Onsager's bound for 120 ions in a quartic trap

120 classical point ions move in three dimensions, each of charge q = 1. A pair at distance r has the energy qq′/r, and the trap gives each particle ρ⁴/4 − ρ²/2, where ρ is its distance from the centre. Enclose the lowest energy E₀.

Bounds are rounded outwards (lower ones down, upper ones up). Gaps come from the printed bounds.

Onsager's idea is to smear each charge over a ball of radius a. By Newton's theorem that can only lower the repulsions, and it adds the self-energy 3q²/(5a). The result is a charged fluid, whose energy is convex in its density, so it can't lie below the fluid's equilibrium.

Averaging over the ball takes ρ² to ρ² + (3/5)a² and ρ⁴ to ρ⁴ + 2a²ρ² + (3/7)a⁴. With a = 0.51 (the best in a scan by steps of 0.01), a ball in the well W = ρ⁴/4 − 1.2601ρ²/2 thus has the true trap energy minus 0.091077. In equilibrium Gauss's law puts the charge y = ρ²W′ = ρ⁵ − 1.2601ρ³ within ρ, so the fluid runs from ρ = 1.1225 to R = 2.70549, where y = 120. Its energy ∫ (y/ρ + W) dy is the rise of 0.694444ρ⁹ − 2.02516ρ⁷ + 1.42907ρ⁵ between them, which is 3451.731 with the unrounded edges and coefficients. Correcting 120 trap energies, and removing 120 self-energies of 1.1765, gives E₀ ≥ 3321.48. These other radii do worse:
a | coefficient of ρ²/2 | inner edge | outer edge | self-energy | lower bound
0.21 | −1.0441 | 1.022 | 2.688 | 2.8571 | 3179.8
0.31 | −1.0961 | 1.047 | 2.692 | 1.9355 | 3275.9
0.41 | −1.1681 | 1.081 | 2.698 | 1.4634 | 3312.5
0.61 | −1.3721 | 1.171 | 2.715 | 0.9836 | 3313.8
0.71 | −1.5041 | 1.226 | 2.726 | 0.8451 | 3294.4
0.91 | −1.8281 | 1.352 | 2.753 | 0.6593 | 3229.5

The best of 215 numerical descents gives 3321.48 ≤ E₀ ≤ 3328.50. Its particles lie at these ρ:
fluid | crystal | 2a | median distance to the nearest particle
1.12–2.71 | 16 at 1.60–1.61, 104 at 2.34–2.42 | 1.02 | 0.84

Overlapping balls account for 7.8% of the gap (uncertified, from unrounded values): 346 pairs within 1.02, the closest at 0.79. The rest is the smeared crystal's energy above the fluid's. Relative to the correlation energy, 206.6, by which the crystal undercuts the 3535.05 of a fluid in the true trap, the gap is 3.4%.